Stability against breakup of charges (−1, +2, −3, +2) of masses (3, 2, 2, 1)

Four point charges move in continuous three-dimensional space, with H = Σ pᵢ²/2mᵢ + Σᵢ<ⱼ qᵢqⱼ/rᵢⱼ and ħ = 1. Particles 1 to 4 have charges −1, +2, −3, +2 and masses 3, 2, 2, 1. E is the bottom of the spectrum, at zero total momentum. Labels such as 12 name groups of particles. Is there a bound state, and by how much?

All bounds are rounded outwards (lower ones down, upper ones up). Percentages come from the printed numbers and, except the first trial function's, are rounded down.

By the HVZ theorem the continuum starts at the lowest breakup into two fragments. A trial energy proves binding only against lower bounds on those. A fragment with no attraction counts as 0, and a pair with attraction −g/r and ν = 1/mᵢ + 1/mⱼ has −g²/(2ν). Triples are bounded below by a verified local energy (Barta) or by their pairs. Upper bounds come from Gaussians or from their own breakups. Rounded outwards:
12: g = 2, ν = 5/6, energy −2.4
14: g = 2, ν = 4/3, energy −1.5
23: g = 6, ν = 1, energy −18
34: g = 6, ν = 1.5, energy −12
123: [−18.0228, −18.0000], not shown to be below its pair 23
124: [−2.4043, −2.4000], not shown to be below its pair 12
134: [−12.0200, −12.0000], not shown to be below its pair 34
234: [−20.3792, −20.3298], at least 12% below its pair 23

The breakups are:
fragments | their charges | energy
234 + 1 | +1, −1 | [−20.3792, −20.3298]
14 + 23 | +1, −1 | −19.5
123 + 4 | −2, +2 | [−18.0228, −18.0000]
12 + 34 | +1, −1 | −14.4
134 + 2 | −2, +2 | [−12.0200, −12.0000]
124 + 3 | +3, −3 | [−2.4043, −2.4000]
13 + 24 | −4, +4 | 0
The lowest is 234 + 1. If the lowest breakup has oppositely charged fragments, their 1/r tail binds them. Here every breakup is of that type. So the system is bound whatever a trial function gives.

A first trial function is exp(−Σ aᵢⱼrᵢⱼ²), with a₁₂ = 0.20, a₁₄ = 0.42, a₂₃ = 10, a₃₄ = 0.52 and the rest zero. Its kinetic energy is (3/2)Σaν ≈ (3/2)(0.20 × 5/6 + 0.42 × 4/3 + 10 × 1 + 0.52 × 1.5) ≈ 17.26. Each ⟨1/r⟩ is √(8/(πΩ)), where Ω is the pair's resistance in a network of conductances aᵢⱼ: Ω₁₂ = 2.342, Ω₁₃ = 2.334, Ω₁₄ = 1.778, Ω₂₃ = 0.09894, Ω₂₄ = 1.588, Ω₃₄ = 1.530. The potential energy is −2 × 1.043 + 3 × 1.045 − 2 × 1.197 − 6 × 5.073 + 4 × 1.266 − 6 × 1.290 ≈ −34.46. The total, about −17.20, is 16% short of −20.3792.

Sums of such Gaussians, with every aᵢⱼ locally optimized as a random search adds terms, under a growing cap on their widths, give in ball arithmetic the upper bounds U. Margins are relative, and rounded down.
Gaussians | U | margin below −20.3792 | below −20.3298 (no proof) | seconds
1 | −17.24 | −15.5% | −15.2% | 0.02
3 | −20.00 | −1.87% | −1.63% | 0.09
8 | −20.79 | 2.01% | 2.26% | 0.3
20 | −21.0547 | 3.31% | 3.56% | 1
60 | −21.1224 | 3.64% | 3.89% | 2.7
200 | −21.1295 | 3.68% | 3.93% | 11

U first passes −20.3792 with eight Gaussians. The system is bound, by at least 0.750. A separate splitting of H into triples gives E ≥ −21.772, so the binding energy is at most 1.45.

In the last trial state (⟨1/r⟩ is rounded so as to raise the energy, and ⟨r⟩ is uncertified):
pairs | qᵢqⱼ | ⟨1/r⟩ | ⟨r⟩ | ⟨r⟩ of the pair alone
12 | −2 | 1.2354 | 1.10 | 0.625
13 | +3 | 1.1826 | 1.10 | –
14 | −2 | 1.3796 | 1.06 | 1.00
23 | −6 | 5.6354 | 0.274 | 0.250
24 | +4 | 1.8871 | 0.733 | –
34 | −6 | 2.3853 | 0.679 | 0.375